Barta's bound for the Heisenberg model on an 8-site fragment of the simple cubic lattice

For 8 spins 1/2, H = Σ Sᵢ·Sⱼ over 10 bonds: 1–2, 1–3, 1–6, 2–4, 2–7, 3–4, 3–5, 3–8, 6–7, 6–8. Bound the lowest energy E with total Sᶻ = 1, and the step from E to the lowest energy with Sᶻ = 2.

Bounds are rounded outwards (lower ones down, upper ones up) unless marked “about”. Errors and the step's range come from the printed bounds.

Rotating the sublattice {2,3,6} by π about z (Marshall) makes every exchange element −1/2, so E ≥ min Hψ/ψ for any ψ > 0 on the 56 configurations with 3 spins down. By Lieb–Mattis the ground state has spin (5 − 3)/2 = 1, so E is its energy. If a counts antiparallel bonds, ψ = 1 has Hψ/ψ = 2.5 − a. As a is at most 10 and averages 10×2×3×5/(8×7) = 75/14, −7.5 ≤ E ≤ −2.857.

Take ψ = tᵃ with t = 1.34. Exchanging an antiparallel bond's spins adds −½t^(the change in a) to the diagonal energy. The worst configuration at each a:
a | configurations | down spins of the worst | Hψ/ψ
10 | 1 | {2,3,6} | −2.5 − ½(5t⁻³ + 4t⁻⁴ + t⁻⁵) ≥ −4.276
7 | 9 | {1,3,7} | −1 − ½(4 + 3t⁻¹) ≥ −4.120
6 | 16 | {1,2,3} | −0.5 − ½(t⁴ + t + 1 + 2t⁻¹ + t⁻²) ≥ −4.307
5 | 15 | {1,2,6} | −½(t⁵ + 2t + 2t⁻¹) ≥ −4.247
4 | 11 | {3,4,8} | 0.5 − ½(3t³ + t) ≥ −3.780
3 | 4 | {2,4,7} | 1 − ½(2t⁴ + t³) ≥ −3.428
So E ≥ −4.307. Raising t worsens the row a = 6, and lowering it a = 10. Numerically, those values of a hold 19% and 44% of the true state's weight.

For comparison, H is the sum of the stars of 3 and 4 bonds around {2,3,6}, with the minima −(3 + 2)/4 and −(4 + 2)/4, so E ≥ −2×1.25 − 1.5 = −4.

The eigenvector certifies −3.86622 ≤ E ≤ −3.86621. Barta's and Rayleigh's bounds, each optimized, with parameters counted after symmetry and errors relative to that upper end:
  tᵃ (1 parameter): −4.292 (11%) and −3.682 (4.8%)
  a factor per bond and site (11 parameters): −3.992 (3.3%) and −3.825 (1.1%)
  + pairs at distance 2 (17 parameters): −3.957 (2.3%) and −3.846 (0.52%)
  + all pairs (17 parameters): −3.957 (2.3%) and −3.846 (0.52%)
Rayleigh's best t is about 1.499, and at its unrounded value Barta's bound is about −6.0.

With 2 spins down, such functions give [−2.50523, −2.50522]. So by them alone the step lies between −2.50523 + 3.846 = 1.34077 and −2.50522 + 3.957 = 1.45178. That sector's eigenvector certifies [−2.50523, −2.50522], and the two eigenvectors narrow the difference to [1.36098, 1.361].